Weighted clusters for the spin-1/2 Heisenberg model on a bond-depleted square lattice, J = (1, 0.4, 0.5)

Spins 1/2 sit on an infinite square lattice with 1/8 of its bonds removed. Its 2D cell has four sites (A1, A2, B1, B2), and A2(1,0) is A2 shifted by (1,0) cells. Each cell's seven bonds form three symmetry classes:
class 1, J₁ = 1: A1–A2, A1–A2(1,0) (making chains)
class 2, J₂ = 0.4: B1–B2 (making dimers)
class 3, J₃ = 0.5: A1–B1(1,1), A1–B2, A2–B1, A2–B2(0,1) (making chains)
H = Σ J Sᵢ·Sⱼ counts each bond once, with ħ = 1. Bound the ground-state energy per site, e.

Bounds are rounded outwards (lower ones down, upper ones up). Unless stated otherwise, gaps and percentages come from the printed numbers.

Let c₁, c₂, c₃ be the means of ⟨S·S⟩ over each class. Then e = 0.5 c₁ + 0.1 c₂ + 0.5 c₃. Adding angular momenta shows 2c₁ + c₃ ≥ −5/4 on a three-arm star (A1, A2, B2, A2(1,0)), c₂ + 2c₃ ≥ −5/4 on a three-arm star (B1, A2, B2, A1(−1,−1)) and 2c₁ + 2c₃ ≥ −3/2 on a four-arm star (A1, A2, B2, A2(1,0), B1(1,1)). Multiplying by 0.2, 0.1 and 0.05 and summing gives e ≥ −0.4500.

Any state bounds e from above. These repeat a unit along the given cell vectors, perhaps with commuting or disjoint gates on top, so that interval arithmetic can evaluate them on the infinite lattice.
optimized unit | repeated by | e ≤
eight unentangled spins | (1,2) (1,0) | −0.275 + 10⁻⁶
eight spins with 14 commuting gates exp(−iθSᶻSᶻ), one a bond, in local axes | (1,2) (1,0) | −0.3632
one 16-site cluster | (2,0) (1,2) | −0.3536
one 16-site cluster joined by three 4-site gates | (2,0) (1,2) | −0.3759

For Anderson's cluster bound, spread one cell's total couplings, 2 for c₁, 0.4 for c₂ and 2 for c₃, over the matching terms in a cluster, to make an operator W. Averaged over its symmetry copies, ⟨W⟩ = 4e in the ground state, so e ≥ λ/4 for its lowest eigenvalue λ. The weights can be tuned, and other terms added with weights that cancel over equivalent places, since neither changes that average. These are six of 50 clusters tried with tuned weights, each the best trade-off of bound and simplicity in its size range, except IV, picked as a weaker contrast:
I, a class-3 bond with four of its five neighbours: A1, B1(1,1), A2(1,0), B2(1,1), A2, B2
II, a class-3 bond with its five neighbours and one further site: A1, B1(1,1), A2(1,0), B2(1,1), A2, A2(1,1), B2, A1(1,1)
III, a class-3 bond with its five neighbours and four further sites: A1, B1(1,1), A2(1,0), B2(1,1), A2, A2(1,1), B2, A1(1,1), B1, B2(0,1), A1(−1,0)
IV, a class-2 bond with its four neighbours and six further sites: B1, B2, A1, A2, A2(0,−1), A1(−1,−1), A1(−1,0), A1(0,−1), A2(1,0), A2(−1,−1), B1(1,0), B2(−1,0)
V, A1 with its four neighbours and eight further sites: A1, A2, A2(1,0), B2, B1(1,1), B1, B2(1,1), B1(1,0), B2(0,1), A1(1,0), A1(−1,0), B1(0,1), B2(1,0)
VI, a hexagon with its ten neighbours: A1, B2, A2(0,−1), A1(0,−1), B1(1,0), A2(1,0), B1, B2(1,0), A2, A1(1,0), A1(−1,−1), A2(1,−1), B1(0,−1), B2(0,−1), B1(1,1), B2(1,1)

The table has certified lower bounds on e, with the number of free weights in brackets. The gap is from a row's best bound to the best trial state's energy, relative to that energy's magnitude, 0.3759.
cluster | sites | bonds by class | equal weights | tuned weights | added pair terms | added four-site terms | gap | seconds
I | 6 | 2+1+3 | −0.4385 | −0.4232 (3) | −0.4209 (6) | −0.4209 (12) | 12% | <0.1
II | 8 | 3+1+5 | −0.4524 | −0.4175 (6) | −0.4113 (13) | −0.4111 (47) | 9.4% | 0.2
III | 11 | 4+2+7 | −0.4503 | −0.4101 (10) | −0.4028 (31) | not run | 7.2% | 1
IV | 12 | 6+1+8 | −0.4530 | −0.4290 (2) | −0.4276 (4) | −0.4276 (12) | 14% | 0.8
V | 13 | 4+4+8 | −0.4234 | −0.4037 (5) | −0.4011 (20) | not run | 6.7% | 2
VI | 16 | 6+4+12 | −0.4247 | −0.4041 (4) | −0.3983 (10) | not run | 6.0% | 22
On VI, tuned weights close 42% of the gap from −0.4247 and added pair terms 12%. The 11 sites of III beat the 12 of IV by 0.0248.

Number the sites of V from 1 to 13. Each row's terms share its weight evenly.
for | terms | equal weight | mean in a ground state of that W | tuned weight
c₁ | 1–2, 1–3 | 1 | −0.318 | 1.44
c₁ | 2–11, 3–10 | 1 | −0.437 | 0.56
c₂ | 4–6, 5–7 | 0.2 | −0.483 | 0.32
c₂ | 8–13, 9–12 | 0.2 | −0.454 | 0.08
c₃ | 1–4, 1–5 | 0.5 | −0.363 | 0.87
c₃ | 2–6, 3–7 | 0.5 | −0.300 | 0.55
c₃ | 2–9, 3–8 | 0.5 | −0.348 | 0.58
c₃ | 10–13, 11–12 | 0.5 | −0.491 | 0
Equal weights let c₃ be −0.491 on 10–13 but −0.300 on the equivalent 2–6. Tuning gives these two terms the weights 0 and 0.28, and both means become −0.341 in a mixture of the tuned W's lowest states. For total Sᶻ = 1/2, 3/2, 5/2, 7/2, 9/2, W's lowest levels are −1.6145, −1.5941, −1.5647, −1.3811, −1.0625, and no other sector goes below the least of them. With these rounded weights, interval Cholesky factorization proves W ≥ −1.6145, so e ≥ −0.4037.

That optimum still tells apart operators that the lattice makes equivalent. Added terms equalize the sets (a) and (b) in turn, each the best of up to four tried, using five of the 15 further free weights.
set | added terms | mean just before its turn | weight
(a) | S·S on 1–8, 1–9 | 0.183 | −0.28
(a) | S·S on 2–5, 3–4 | 0.199 | 0.18
(a) | S·S on 6–11, 7–10 | 0.224 | 0.1
(b) | S·S on 1–6, 1–7 | 0.223 | −0.32
(b) | S·S on 2–4, 3–5 | 0.225 | 0.21
(b) | S·S on 2–12, 3–13 | 0.225 | −0.13
(b) | S·S on 8–10, 9–11 | 0.229 | 0.24
The eight earlier weights are now 1.47, 0.53, 0.29, 0.11, 0.95, 0.54, 0.47, 0.04. With this rounding, W ≥ −1.6059, so e ≥ −0.4015, a gain of 0.0022. With unrounded weights, the two steps bring 90% and 10% of the gain. The table's −0.4011 comes from a separate certificate, with all 20 free weights tuned to seven decimals.

The best lower bound is the table's entry for VI with added pair terms, whose certificate isn't printed. So −0.3983 ≤ e ≤ −0.3759, which is 0.1009 to 0.1233 below the unentangled state's −0.275. Quantum Monte Carlo on 896 sites at temperature 1/40 gives an uncertified −0.3798 ± 0.0001, 83% of the way from the lower bound to the upper.
uncertified mean | optimum of cluster VI | best trial state | difference × coefficient in e
c₁ | −0.4025 | −0.3670 | 0.0178
c₂ | −0.4981 | −0.4415 | 0.0057
c₃ | −0.2944 | −0.2967 | −0.0012
The last column adds up to 0.0223, which differs from cluster VI's gap of 0.0224 owing to rounding.

Retuning cluster V, without added terms, at other values of J₃ gives these bounds, beside its uncertified means:
J₃ | e ≥ | c₁ | c₂ | c₃
−0.1 | −0.3118 | −0.46 | −0.74 | 0.06
0.1 | −0.3124 | −0.46 | −0.73 | −0.08
0.3 | −0.3447 | −0.42 | −0.61 | −0.24
0.7 | −0.4783 | −0.31 | −0.42 | −0.40
0.9 | −0.5619 | −0.27 | −0.37 | −0.43
1.3 | −0.7429 | −0.21 | −0.32 | −0.47
Used as a trial state at another J₃, the original ground state has energy e + (c₃)(J₃ − 0.5), which can't be below that row's bound. Since e ≤ −0.3759, J₃ = 1.3 gives c₃ ≥ (−0.7429 + 0.3759)/0.8 ≥ −0.459 and J₃ = 0.1 gives c₃ ≤ (−0.3124 + 0.3759)/(−0.4) ≤ −0.158.